Replacing the long-range repulsion in an acyclic C₁₁H₁₃ radical by a short-range lower bound

The molecule is C₁₁H₁₃, with the SMILES [CH2]C(C=CC(=C)C=C)=CC=C. Its 11 carbons, numbered in that order, have one π orbital each, and the 10 bonds are 1–2–3–4–5–6, 7–8, 9–10–11, 2–9 and 5–7. The Hamiltonian is H = −t Σ hᵢⱼ + U Σ nᵢ↑nᵢ↓ + Σ Vᵢⱼ(nᵢ − 1)(nⱼ − 1), where hᵢⱼ = Σσ (c†ᵢσ cⱼσ + h.c.) hops along a bond. Here t = 2.4 eV and U = 11.26 eV. The geometry is idealized as flat, with bonds of 1.4 Å and 120° angles; 9–2–3–4, 3–2–9–10, 2–3–4–5, 3–4–5–7, 4–5–7–8 and 2–9–10–11 are trans. The last sum has each pair of atoms once. At r Å apart, Vᵢⱼ is Ohno's form U/√(1 + (Ur/14.4)²) rounded to 0.01 eV, which at the shortest distances gives 7.59 eV at 1.40 Å, 5.25 eV at 2.425 Å and 4.68 eV at 2.80 Å.

E₀ is the lowest energy of this finite Pariser–Parr–Pople model with 11 π electrons. How much of the repulsion can a short-range model keep, while staying below it as an operator?

Bounds are rounded outwards (lower ones down, upper ones up), and the uniform repulsion W is rounded down. Errors come from the printed numbers.

Up to one-body terms the repulsion is ½Σᵢⱼ Vᵢⱼnᵢnⱼ, with Vᵢᵢ = U. Some of its rows are:
atom 1: 11.26, 7.59, 5.25, 4.68, 3.28, 2.77, 2.77, 2.20, 5.25, 4.68, 3.28
atom 2: 7.59, 11.26, 7.59, 5.25, 3.67, 3.28, 2.87, 2.31, 7.59, 5.25, 3.67
atom 3: 5.25, 7.59, 11.26, 7.59, 5.25, 4.68, 3.67, 2.87, 5.25, 3.67, 2.87
atom 4: 4.68, 5.25, 7.59, 11.26, 7.59, 5.25, 5.25, 3.67, 3.67, 2.87, 2.31
atom 5: 3.28, 3.67, 5.25, 7.59, 11.26, 7.59, 7.59, 5.25, 2.87, 2.31, 1.95
atom 6: 2.77, 3.28, 4.68, 5.25, 7.59, 11.26, 5.25, 4.68, 2.77, 2.20, 1.92

Put xᵢ = nᵢ − 1, so that Σxᵢ = 0; all eigenvalues below are on such neutral vectors. If V − W is positive semidefinite on them, dropping ½x·(V − W)x can only lower the energy. This is Onsager's argument, and it leaves the repulsion W and a one-body potential. The simpler model's ground state, tried in the full H, also gives an upper bound. A uniform on-site W can be as large as V's least eigenvalue, 1.903 eV, whose charge pattern is (0.23, −0.48, 0.39, −0.39, 0.47, −0.23, −0.23, 0.10, 0.24, −0.14, 0.03). With W = 1.9 eV, the dropped term's mean in H's numerical ground state is spread over V's eigenvectors as follows.

eigenvalue v | ⟨x²⟩ along it | ½(v − 1.9)⟨x²⟩
1.903 | 0.7048 | 0.001
2.147 | 0.6178 | 0.076
2.733 | 0.5851 | 0.244
3.392 | 0.5448 | 0.406
4.724 | 0.4558 | 0.644
5.711 | 0.3130 | 0.596
6.052 | 0.2379 | 0.494
8.434 | 0.1291 | 0.422
12.875 | 0.0850 | 0.466
22.244 | 0.0308 | 0.313

A small semidefinite program then chooses, for each of three ranges, a W that is positive semidefinite on neutral vectors and makes that mean nearly least, and V − W ⪰ 0 is checked exactly after rounding. The table has each entry where some W isn't 0.

atom or pair | V | W on-site | W up to one bond | W up to two bonds
1 | 11.26 | 4.74 | 6.61 | 4.72
2 | 11.26 | 0.06 | 4.90 | 4.40
3 | 11.26 | 2.53 | 2.89 | 4.60
4 | 11.26 | 2.24 | 2.65 | 5.21
5 | 11.26 | 0.29 | 4.94 | 6.10
6 | 11.26 | 3.81 | 6.40 | 5.73
7 | 11.26 | 2.05 | 3.90 | 5.47
8 | 11.26 | 4.09 | 5.00 | 5.63
9 | 11.26 | 3.72 | 3.43 | 6.67
10 | 11.26 | 0.82 | 3.92 | 7.21
11 | 11.26 | 5.83 | 6.89 | 9.57
1–2 | 7.59 | 0 | 2.29 | 1.00
2–3 | 7.59 | 0 | 1.25 | 1.69
2–9 | 7.59 | 0 | 1.30 | 2.14
3–4 | 7.59 | 0 | 0.06 | 1.47
4–5 | 7.59 | 0 | 1.24 | 2.48
5–6 | 7.59 | 0 | 2.20 | 2.36
5–7 | 7.59 | 0 | 1.37 | 2.58
7–8 | 7.59 | 0 | 1.21 | 1.99
9–10 | 7.59 | 0 | 0.56 | 3.37
10–11 | 7.59 | 0 | 2.08 | 4.89
1–3 | 5.25 | 0 | 0 | −0.15
1–9 | 5.25 | 0 | 0 | 0.16
2–4 | 5.25 | 0 | 0 | 0.20
2–10 | 5.25 | 0 | 0 | 0.27
3–5 | 5.25 | 0 | 0 | 0.40
3–9 | 5.25 | 0 | 0 | 0.77
4–6 | 5.25 | 0 | 0 | 0.32
4–7 | 5.25 | 0 | 0 | 0.86
5–8 | 5.25 | 0 | 0 | 0.69
6–7 | 5.25 | 0 | 0 | 0.18
9–11 | 5.25 | 0 | 0 | 2.27

Each interacting model's energy is certified by Barta's inequality in Lieb's cone of spin-reflection-positive states, in about 0.9 s. The best determinant found gives −20.164 eV, which is 1.511 eV above the last row's upper bound. Errors are measured from that bound, as shares of this correlation energy.

W | largest eigenvalue of V − W | dropped term's mean in H's state | Σ⟨nᵢ↑nᵢ↓⟩ in the simpler model | E₀ ≥ | E₀ ≤ | lower bound's error
none (Hartree) | 22.24 | 7.182 | 2.67 | −30.736 | −19.477 | 600%
uniform on-site | 20.34 | 3.662 | 2.28 | −26.038 | −20.766 | 289%
on-site | 19.77 | 2.542 | 2.08 | −24.654 | −21.108 | 197%
up to one bond | 15.15 | 1.138 | 1.96 | −22.932 | −21.525 | 83%
up to two bonds | 11.22 | 0.523 | 1.91 | −22.241 | −21.624 | 37%
all of V | 0.00 | 0.000 | 1.85 | −21.676 | −21.675 | –

Cutting V off in the fluctuations x, while keeping the one-body potential, isn't safe. Taking U alone or U and the bonds' Vᵢⱼ as W leaves least eigenvalues of −9.36 and −10.55 eV in V − W, and gives energies of about −12.384 and −24.109 eV, the first of which is above E₀.